Sharing out the kinetic energy in Li₃H₄¹²⁺ as a piece of the body-centred cubic lattice

Nuclei 1–7, of charges 1, 1, 1, 1, 3, 3, 3, are fixed at (0,1,0), (0,1,2), (1,0,1), (1,2,1), (2,1,0), (3,0,1) and (3,2,1), in units of 0.5/√3. An electron in ℝ³, at distances r₁, …, r₇ from them, has H = −½Δ − 1/r₁ − 1/r₂ − 1/r₃ − 1/r₄ − 3/r₅ − 3/r₆ − 3/r₇ in atomic units. How well do fragments of fewer than 7 nuclei bound its ground energy E from below?

Bounds are rounded outwards (lower ones down, upper ones up). Gaps, and the percentages of them closed, come from the printed bounds.

The point group Cs makes the sites within {3,4} and {6,7} equivalent. The distances are
site | to 1 | to 2 | to 3 | to 4 | to 5 | to 6 | to 7
1 | 0 | 0.577 | 0.5 | 0.5 | 0.577 | 0.957 | 0.957
2 | 0.577 | 0 | 0.5 | 0.5 | 0.816 | 0.957 | 0.957
3 | 0.5 | 0.5 | 0 | 0.577 | 0.5 | 0.577 | 0.816
5 | 0.577 | 0.816 | 0.5 | 0.5 | 0 | 0.5 | 0.5
6 | 0.957 | 0.957 | 0.577 | 0.816 | 0.5 | 0 | 0.577

If H is an average of Hamiltonians with charges on fewer sites, E is at least the average of their ground energies, since H's ground state is a trial state for each of these fragments. If each fragment's weight is shared among its images under Cs, it's enough to match the total charges 1 on {1}, 1 on {2}, 2 on {3,4}, 3 on {5} and 6 on {6,7}. Single atoms do best with charge 13 each and the weights 1/13, 1/13, 2/13, 3/13 and 6/13, which gives E ≥ −84.5. For more sites, a search with linear programs picks weights, and charges in steps of 1. Beyond pairs it skips some sets of sites, favouring the most spread out. Pairs are certified in spheroidal coordinates, larger fragments by Birman–Schwinger.

With nearest-neighbour pairs:
−½Δ − 8/r₁ − 8/r₃ (sites 0.5 apart) ≥ −50.95, weight 1/8
−½Δ − 8/r₂ − 8/r₃ (sites 0.5 apart) ≥ −50.95, weight 1/8
−½Δ − 4/r₅ − 8/r₆ (sites 0.5 apart) ≥ −40.20, weight 3/4
The charges add up: (1/8)(8) = 1 on {1}; (1/8)(8) = 1 on {2}; (1/8)(8) + (1/8)(8) = 2 on {3,4}; (3/4)(4) = 3 on {5}; (3/4)(8) = 6 on {6,7}. So E ≥ −(1/8)(50.95) − (1/8)(50.95) − (3/4)(40.20) ≥ −42.89.

With all pairs:
−½Δ − 6/r₁ − 6/r₆ (sites 0.957 apart) ≥ −24.79, weight 1/6
−½Δ − 7/r₂ − 7/r₅ (sites 0.816 apart) ≥ −33.80, weight 1/7
−½Δ − 7/r₃ − 7/r₇ (sites 0.816 apart) ≥ −33.80, weight 2/7
−½Δ − 6/r₅ − 6/r₆ (sites 0.5 apart) ≥ −32.80, weight 1/3
−½Δ − 7/r₆ − 7/r₇ (sites 0.577 apart) ≥ −38.83, weight 1/14
The charges add up: (1/6)(6) = 1 on {1}; (1/7)(7) = 1 on {2}; (2/7)(7) = 2 on {3,4}; (1/7)(7) + (1/3)(6) = 3 on {5}; (1/6)(6) + (2/7)(7) + (1/3)(6) + (1/14)(14) = 6 on {6,7}. So E ≥ −(1/6)(24.79) − (1/7)(33.80) − (2/7)(33.80) − (1/3)(32.80) − (1/14)(38.83) ≥ −32.33.

With triples:
−½Δ − 3/r₁ − 4/r₅ − 4/r₆ (sites 0.577, 0.957, 0.5 apart) ≥ −22.05, weight 1/13
−½Δ − 3/r₁ − 5/r₅ − 4/r₆ ≥ −26.32, weight 2/39
−½Δ − 4/r₁ − 5/r₅ − 5/r₆ ≥ −30.76, weight 2/13
−½Δ − 3/r₂ − 5/r₅ − 4/r₆ (sites 0.816, 0.957, 0.5 apart) ≥ −25.21, weight 1/3
−½Δ − 4/r₃ − 5/r₄ − 5/r₆ (sites 0.577, 0.577, 0.816 apart) ≥ −28.57, weight 1/52
−½Δ − 5/r₃ − 4/r₆ − 5/r₇ (sites 0.577, 0.816, 0.577 apart) ≥ −28.57, weight 19/52
The charges add up: (1/13)(3) + (2/39)(3) + (2/13)(4) = 1 on {1}; (1/3)(3) = 1 on {2}; (1/52)(9) + (19/52)(5) = 2 on {3,4}; (1/13)(4) + (2/39)(5) + (2/13)(5) + (1/3)(5) = 3 on {5}; (1/13)(4) + (2/39)(4) + (2/13)(5) + (1/3)(4) + (1/52)(5) + (19/52)(9) = 6 on {6,7}. So E ≥ −(1/13)(22.05) − (2/39)(26.32) − (2/13)(30.76) − (1/3)(25.21) − (1/52)(28.57) − (19/52)(28.57) ≥ −27.17.

With quadruples:
−½Δ − 4/r₁ − 2/r₃ − 3/r₆ − 4/r₇ (sites 0.5, 0.957, 0.957, 0.577, 0.816, 0.577 apart) ≥ −21.94, weight 1/94
−½Δ − 5/r₁ − 3/r₃ − 4/r₆ − 5/r₇ ≥ −31.11, weight 9/47
−½Δ − 1/r₂ − 3/r₃ − 4/r₅ − 4/r₇ (sites 0.5, 0.816, 0.957, 0.5, 0.816, 0.5 apart) ≥ −24.24, weight 16/47
−½Δ − 1/r₂ − 4/r₅ − 3/r₆ − 3/r₇ (sites 0.816, 0.957, 0.957, 0.5, 0.5, 0.577 apart) ≥ −22.41, weight 15/94
−½Δ − 2/r₂ − 4/r₅ − 3/r₆ − 3/r₇ ≥ −23.61, weight 1/4
−½Δ − 4/r₃ − 4/r₄ − 4/r₆ − 4/r₇ (sites 0.577, 0.577, 0.816, 0.816, 0.577, 0.577 apart) ≥ −30.94, weight 9/188
The charges add up: (1/94)(4) + (9/47)(5) = 1 on {1}; (16/47)(1) + (15/94)(1) + (1/4)(2) = 1 on {2}; (1/94)(2) + (9/47)(3) + (16/47)(3) + (9/188)(8) = 2 on {3,4}; (16/47)(4) + (15/94)(4) + (1/4)(4) = 3 on {5}; (1/94)(7) + (9/47)(9) + (16/47)(4) + (15/94)(6) + (1/4)(6) + (9/188)(8) = 6 on {6,7}. So E ≥ −(1/94)(21.94) − (9/47)(31.11) − (16/47)(24.24) − (15/94)(22.41) − (1/4)(23.61) − (9/188)(30.94) ≥ −25.41.

All 7 nuclei together, with 9 Sturmian shells each, give −24.098 ≤ E ≤ −24.041 in 1.9 s. Gaps are measured from −24.041.
fragments | site sets tried | lower | gap/(−E) | previous gap closed | added time
atoms | 5 | −84.5 | 251% | – | –
nearest-neighbour pairs | 4 | −42.89 | 78% | 69% | 0.2 s
all pairs | 13 | −32.33 | 34% | 56% | 0.6 s
triples | 12 | −27.17 | 13% | 62% | 19 s
quadruples | 10 | −25.41 | 5.7% | 56% | 31 s

By weight, the chosen pairs are 0.717 apart, against 0.654 over all 21 pairs. Searching again without one pair and its equivalents takes −32.33 to −33.77 for {3,7}, −33.62 for {5,6}, −32.93 for {1,6}, −32.76 for {2,5} and −32.40 for {6,7}. The pair bound lets each fragment choose its own state, with these uncertified moments:
state | ⟨−½Δ⟩ | ⟨1/r⟩ at 1 | ⟨1/r⟩ at 2 | ⟨1/r⟩ at 3,4 | ⟨1/r⟩ at 5 | ⟨1/r⟩ at 6,7
{1,6}, charges 6, 6 | 16.3 | 3.43 | – | – | – | 3.43
{2,5}, charges 7, 7 | 22.2 | – | 4.00 | – | 4.00 | –
{3,7}, charges 7, 7 | 22.2 | – | – | 4.00 | – | 4.00
{5,6}, charges 6, 6 | 17.1 | – | – | – | 4.16 | 4.16
{6,7}, charges 7, 7 | 21.4 | – | – | – | – | 4.31
all 7 | 7.6 | 1.47 | 1.27 | 1.95 | 3.29 | 2.53
On average they pay 19.5 of kinetic energy for 51.8 of attraction, where the real state pays 7.6 for 31.6.